Quantum Max Cut on a graph with 13 vertices and 24 edges

On 13 qubits, hᵢⱼ = (1 − SWAPᵢⱼ)/2 projects on a singlet. Bound the top eigenvalue λ of Σ hᵢⱼ over the 24 edges 1–2, 1–12, 1–13, 2–3, 2–4, 2–6, 3–4, 3–10, 4–5, 4–8, 5–6, 5–11, 5–13, 6–7, 6–8, 7–8, 7–12, 8–9, 9–10, 9–11, 10–11, 10–13, 11–12, 12–13.

Bounds are rounded outwards (lower ones down, upper ones up). Percentages come from the printed bounds, and the share of λ that the matching achieves is rounded down.

Any state's score bounds λ from below. A maximum cut, {1,3,4,6,7,9,11,13} | {2,5,8,10,12}, misses 1–13, 3–4, 6–7, 9–11, and scores 20/2 as a product state. Singlets on the matching 1–13, 2–4, 3–10, 5–11, 6–7, 8–9 leave 1/4 on the other edges, and score 6 + 18/4 = 10.5.

From above, a star of d edges has Σh ≤ (d+1)/2, so the positive parts of 2⟨h⟩ − 1 form a fractional matching. Its dual, yᵢ + yⱼ ≥ 1 with y = 1/2 on every vertex, gives λ ≤ (24 + 6.5)/2 = 15.25.

Squares of Hermitian operators are nonnegative, and expand by h² = h and {hᵢⱼ, hᵢₖ} = (hᵢⱼ + hᵢₖ − hⱼₖ)/2. Images are under the 4 symmetries generated by (1 9)(2 8)(3 7)(4 6)(10 12)(11 13) and (1 3 9 7)(2 10 8 12)(4 11 6 13).
  (2 − (h₁,₂ + h₁,₁₂ + h₁,₁₃))² = 4 − 2(h₁,₂ + h₁,₁₂ + h₁,₁₃) − 0.5(h₂,₁₂ + h₂,₁₃ + h₁₂,₁₃), weight 8, 4 images
  (6 − 4h₁,₂ − (h₂,₃ + h₂,₄) − 3h₂,₆)² = 36 − 22h₁,₂ − 7(h₂,₃ + h₂,₄) − 18h₂,₆ − 2(h₁,₃ + h₁,₄) − 6h₁,₆ − 0.5h₃,₄ − 1.5(h₃,₆ + h₄,₆), weight 5, 4 images
  (5 − 2(h₄,₅ + h₅,₆ + h₅,₁₁ + h₅,₁₃))² = 25 − 10(h₄,₅ + h₅,₆ + h₅,₁₁ + h₅,₁₃) − 2(h₄,₆ + h₄,₁₁ + h₄,₁₃ + h₆,₁₁ + h₆,₁₃ + h₁₁,₁₃), weight 10
  (6 − 3(h₁,₁₃ + h₁₀,₁₃) − 2h₅,₁₃ − h₁₂,₁₃)² = 36 − 18(h₁,₁₃ + h₁₀,₁₃) − 13h₅,₁₃ − 7h₁₂,₁₃ − 3(h₁,₅ + h₅,₁₀) − 4.5h₁,₁₀ − 1.5(h₁,₁₂ + h₁₀,₁₂) − h₅,₁₂, weight 2, 4 images
  (3 − 2(h₁,₁₂ + h₁,₁₃ + h₁₂,₁₃))² = 9 − 6(h₁,₁₂ + h₁,₁₃ + h₁₂,₁₃), weight 12, 4 images
The weighted sum is ≥ 0, with constant 4×8×4 + 4×5×36 + 10×25 + 4×2×36 + 4×12×9 = 1818. Dropping non-edges, each coefficient of −h should reach 126:
  1–2, 3–10, 7–12, 8–9: 8×2 + 5×22 = 126
  1–12, 2–3, 7–8, 9–10: 8×2 + 5×7 + 2×1.5 + 12×6 = 126
  1–13, 3–4, 6–7, 9–11: 8×2 + 5×0.5 + 2×18 + 12×6 = 126.5
  2–4, 6–8, 10–11, 12–13: 8×0.5 + 5×7 + 2×7 + 12×6 = 125, short by 1 each
  2–6, 4–8, 10–13, 11–12: 5×18 + 2×18 = 126
  4–5, 5–6, 5–11, 5–13: 10×10 + 2×13 = 126
Since h ≤ 1, λ ≤ (1818 + 4)/126 < 14.4604.

Diagonalization certifies 12.3477 ≤ λ ≤ 12.3478. Measured from the lower end, the stars are 24% off and these squares 17%. At level k of a hierarchy, a semidefinite program finds the best sum of squares of degree-k polynomials in Paulis or swaps:
  Pauli level 1 (21 moments): λ ≤ 18.0001, 46% off
  swap level 1 (570 moments, 0.2 s): λ ≤ 13.2225, 7.1% off
  Pauli level 2 (570 moments, 0.5 s): λ ≤ 12.8363, 4.0% off

Uncertified ⟨h⟩ at swap level 1 (in brackets, the top eigenstate), for one edge of each symmetry class: 0.68 (0.64) on 1–2, 0.45 (0.58) on 1–12, 0.58 (0.07) on 1–13, 0.43 (0.58) on 2–4, 0.60 (0.62) on 2–6, 0.57 (0.61) on 4–5. The relaxation puts 24.236 on the 78 pairs within {1…13}, where a total spin ≥ 1/2 allows (13 − 1)(13 + 3)/8 = 24. That constraint alone gives 13.1836, closing 4% of the gap.

Total spin 13/2 scores 0. For each lower total spin S, the top eigenvalue, and its bound from swap level 1 with ⟨hS²⟩ = S(S+1)⟨h⟩ imposed:
  S = 11/2, irrep [12,1], dimension 13 − 1 = 12: x/2 ≈ 3.430, where x³ − 15x² + 71x − 104 = 0; bound 3.511
  S = 9/2, irrep [11,2], dimension 78 − 13 = 65: 6.472; bound 6.777
  S = 7/2, irrep [10,3], dimension 286 − 78 = 208: 8.931; bound 9.386
  S = 5/2, irrep [9,4], dimension 715 − 286 = 429: 11.017; bound 11.315
  S = 3/2, irrep [8,5], dimension 1287 − 715 = 572: 12.348; bound 12.623
  S = 1/2, irrep [7,6], dimension 1716 − 1287 = 429: 12.285; bound 13.164
Only S = 1/2 and 3/2 have bounds reaching λ.

By the printed squares alone, the matching achieves 10.5/14.4604 ≥ 72.6% of λ.